Stark shift of bromoketene at 150 kV/cm

Treat bromoketene (SMILES O=C=CBr) as a rigid rotor with principal axes a, b and c, ignoring nuclear spin. Its calculated dipole (B3LYP/def2-SVPD) is 0.28 D along the a axis and 1.22 D along the b axis. With no angular momentum about the field, a state is a function of the field's direction n = (x, y, z) in the frame (a, b, c). In GHz, with its rounded rotational constants, a coupling of 0.5034 per D·kV/cm and L = −i n×∇ on the unit sphere,

H = 31.3 L_x² + 2.04 L_y² + 1.92 L_z² − 21.1x − 92.1y.

Bound its lowest eigenvalue E, and how well 150 kV/cm orients the dipole. All claims are about this model, not about experiment.

Bounds, including derived ones and any figure marked "at least", are rounded outwards (lower ones down, upper ones up), and the field term's minimum is rounded down. Gaps and percentages come from the printed bounds.

The field term alone gives E ≥ −94.4861. To use the kinetic energy, take Barta's bound E ≥ min Hψ/ψ with ψ = exp(k·n). The linear part of this local energy is (3.96k_x − 21.1)x + (33.22k_y − 92.1)y, when k_z = 0, and the rest is −31.3(n×k)_x² − 2.04(n×k)_y² − 1.92(n×k)_z². Cancelling the linear part, with k ≈ (5.33, 2.77, 0), proves E ≥ −299, worse than before. The better choice k = (0.5, 1.1, 0) has

Hψ/ψ ≈ −19.12x − 55.558y − 2.323x² + 2.112xy − 0.48y² − 38.383z².

Add 38.39(x² + y² + z² − 1), which is zero, and complete the squares:

36.07(x + 0.02928y − 0.2651)² + 37.88(y − 0.726)² + 0.007z² − 60.888.

Done in exact fractions, this gives E ≥ −60.89.

From above, k = (0.8, 1.6, 0) has |⟨n⟩| = coth 2|k| − 1/(2|k|) = 0.72205, with |k| = 1.7889, and energy (0.72205/1.7889)(1.98·0.8² + 16.61·1.6² − 21.1·0.8 − 92.1·1.6). Hence E ≤ −48.6.

For a convergent ladder, keep the spherical harmonics up to J, and within the rest replace the field term by its minimum, about −94.4861. That lowers H and leaves only shell J + 1 coupled; higher shells lie above 1.92(J + 2)(J + 3) − 94.4861. At J = 0 the coupled levels solve E = −21.1²/[3(−90.53 − E)] − 92.1²/[3(−61.27 − E)], the rest of shell 1 lies at −61.15, and the bound is the least of all these.

J | lower | Ritz (upper) | gap/|E| | time
0 | −98 | 0 | 189% | 5 ms
1 | −91 | −41 | 97% | 6 ms
2 | −81 | −49 | 62% | 6 ms
3 | −66 | −51 | 29% | 6 ms
4 | −52.36 | −51.68 | 1.3% | 6 ms
5 | −51.753 | −51.736 | 0.033% | 8 ms
6 | −51.74353 | −51.74269 | 0.0016% | 10 ms
7 | −51.743108 | −51.743075 | 6.4×10⁻⁵% | 10 ms
8 | −51.743094 | −51.743092 | 3.9×10⁻⁶% | 20 ms

So the exponentials miss E by 18% from below and 6.1% from above, and the ladder passes them at J = 4 and J = 2. Second-order perturbation theory, −(21.1²/3.96 + 92.1²/33.22)/3 = −122.6, is too low by at least 70. Harmonic libration about the field, with quanta 19.05 and 75.09, gives half their sum less 94.4861, or −47.42, too high by at least 4.3. Taken alone, the dipole along a gives [−12.982, −12.981] and the dipole along b gives [−48.892, −48.891]; their sum is too low by at least 10.

E is concave in the field, and its slope against the relative field is −√(21.1² + 92.1²)⟨cos⟩, for the angle between dipole and field. At 148.5 and 151.5 kV/cm it is at least −51.0387 and −52.4488, against at most −51.743 midway. So (−51.0387 + 51.743)/0.01 ≤ √(21.1² + 92.1²)⟨cos⟩ ≤ (−51.743 + 52.4488)/0.01, and for bromoketene ⟨cos⟩ lies in [0.7454, 0.7470]. The last Ritz state has ⟨n⟩ = (0.266, 0.705, 0), uncertified, for a dipole along (0.223, 0.975, 0). The next eigenvalue of this H, 3.96 above E without a field, lies in [−35.27433, −35.27430] by the last row's matrices, which is 16.4687 to 16.4688 above it.

Gaps and ratios use the printed bounds unless stated. Intermediate decimals and uncertified values are each rounded from full precision. The comparisons with E use the table's best bounds, which are tighter than the worked exponentials'.